Closed-walk bounds for the Kitaev model on the square-octagon lattice, K = (1, 3)

Spins 1/2, with their three Pauli matrices Γ, sit on the infinite square-octagon lattice (4.8²). Its 2D cell has four sites (A1 to A4), and A4(0,−1) is A4 shifted by (0,−1) cells. Each cell's six bonds form two symmetry classes:
class 1, K₁ = 1: A1–A2, A1–A3, A2–A4, A3–A4 (making squares)
class 2, K₂ = 3: A1–A4(0,−1), A2–A3(1,0) (making dimers)
A site uses a different Γ for each of its bonds in H = Σ K ΓᵢΓⱼ. Bound the ground-state energy per site, e, without assuming a flux sector.

Bounds are rounded outwards (lower ones down, upper ones up), and any percentage after “over” down. Gaps come from the printed bounds.

Kitaev's mapping turns H into free Majorana fermions with conserved bond signs uᵢⱼ = −uⱼᵢ = ±1. For the best signs, e = −⟨|ε|⟩/2, averaged over the eigenvalues ε of Mᵢⱼ = iKuᵢⱼ. Row sums show |ε| ≤ 5. The moments μₙ = ⟨εⁿ⟩ count closed walks, and odd loops cancel against their reverses. Let w₁, w₂ be the mean product of iu around these loops, from −1 (π flux) to 1:
w₁: A1–A2–A4–A3, one square a cell
w₂: A1–A2–A3(1,0)–A1(1,0)–A4(1,−1)–A3(1,−1)–A2(0,−1)–A4(0,−1), one octagon a cell
With ΣK² = 11 at A1,
  μ₂ = 11
  μ₄ = 159 + 2w₁
  μ₆ = 2639 + 120w₁
  μ₈ = 47169 + 4448w₁ + 324w₂

Cauchy–Schwarz gives e ≥ −√μ₂/2 ≥ −1.6584. An even polynomial that touches t = |ε| from above at 3 and 4 uses more:
  8784 + 2245t² − 62t⁴ + t⁶ − 8232t = (t − 3)²(t − 4)²(61 + 14t + t²) ≥ 0.
Averaging gives 8232⟨|ε|⟩ ≤ 26260 − 4w₁, which is at most 26264, at w₁ = −1. So e ≥ −67/42 > −1.5953.

For a trial sector, take u = 1 along each bond as listed, but −1 on A3–A4, repeated in every cell. Then w₁ = −1 and w₂ = −1, and this sector has μ₄ = 157 and μ₆ = 2519. Hölder's inequality gives e ≤ −√(μ₂³/μ₄)/2 ≤ −1.4558, and polynomials under |ε| of degree 8, 12, 16, 20 and 60 give −1.5726, −1.5842, −1.5866, −1.5870 and −1.5872. An uncertified band sum is −1.5872.

Any even polynomial above |ε| on [0, 5] bounds e from below once every loop is given its worst flux. A linear program picks one of each degree, and Sturm's theorem checks it. The last two columns describe the uncertified optimum, and like the gap they use the loop relations.
degree | loop types | e ≥ | with loop relations | relative gap to −1.5872 | touches at t | w₁, w₂
2 | 0 | −1.6584 | −1.6584 | 4.5% | 3.3 | –
4 | 1 | −1.6143 | −1.6143 | 1.7% | 2.9, 5.0 | −1
6 | 1 | −1.5911 | −1.5911 | 0.25% | 2.4, 4.3 | 1
8 | 2 | −1.5887 | −1.5887 | 0.095% | 2.2, 4.1, 5.0 | −1, −1
10 | 4 | −1.5877 | −1.5877 | 0.032% | 2.1, 3.3, 4.2 | −1, −1
12 | 6 | −1.5875 | −1.5875 | 0.019% | 2.0, 3.1, 4.2, 5.0 | −1, −1
14 | 11 | −1.5874 | −1.5873 | 0.0063% | 1.9, 2.6, 3.9, 4.3 | −1, −1
16 | 22 | −1.5874 | −1.5873 | 0.0063% | 1.9, 2.5, 3.8, 4.3, 5.0 | −1, −1
18 | 45 | −1.5874 | −1.5873 | 0.0063% | 1.8, 2.4, 3.3, 4.0, 4.3 | −1, −1
20 | 95 | −1.5874 | −1.5873 | 0.0063% | 1.8, 2.3, 2.4, 3.2, 4.0, 4.3, 5.0 | −1, −1
The 7638 loop relations at degree 20 are among the linear inequalities that follow when two loops' signs fix that of a third.

The best lower bound is the table's entry for degree 14 with loop relations, from a separate polynomial that isn't printed. So −1.5873 ≤ e ≤ −1.5872. At degree 20 with the loop relations, w₁ ≥ −0.73 would force e ≥ −1.5871, so over 86% of those squares have π flux; and w₂ ≥ −0.92 would force e ≥ −1.5871, so over 96% of those octagons have π flux.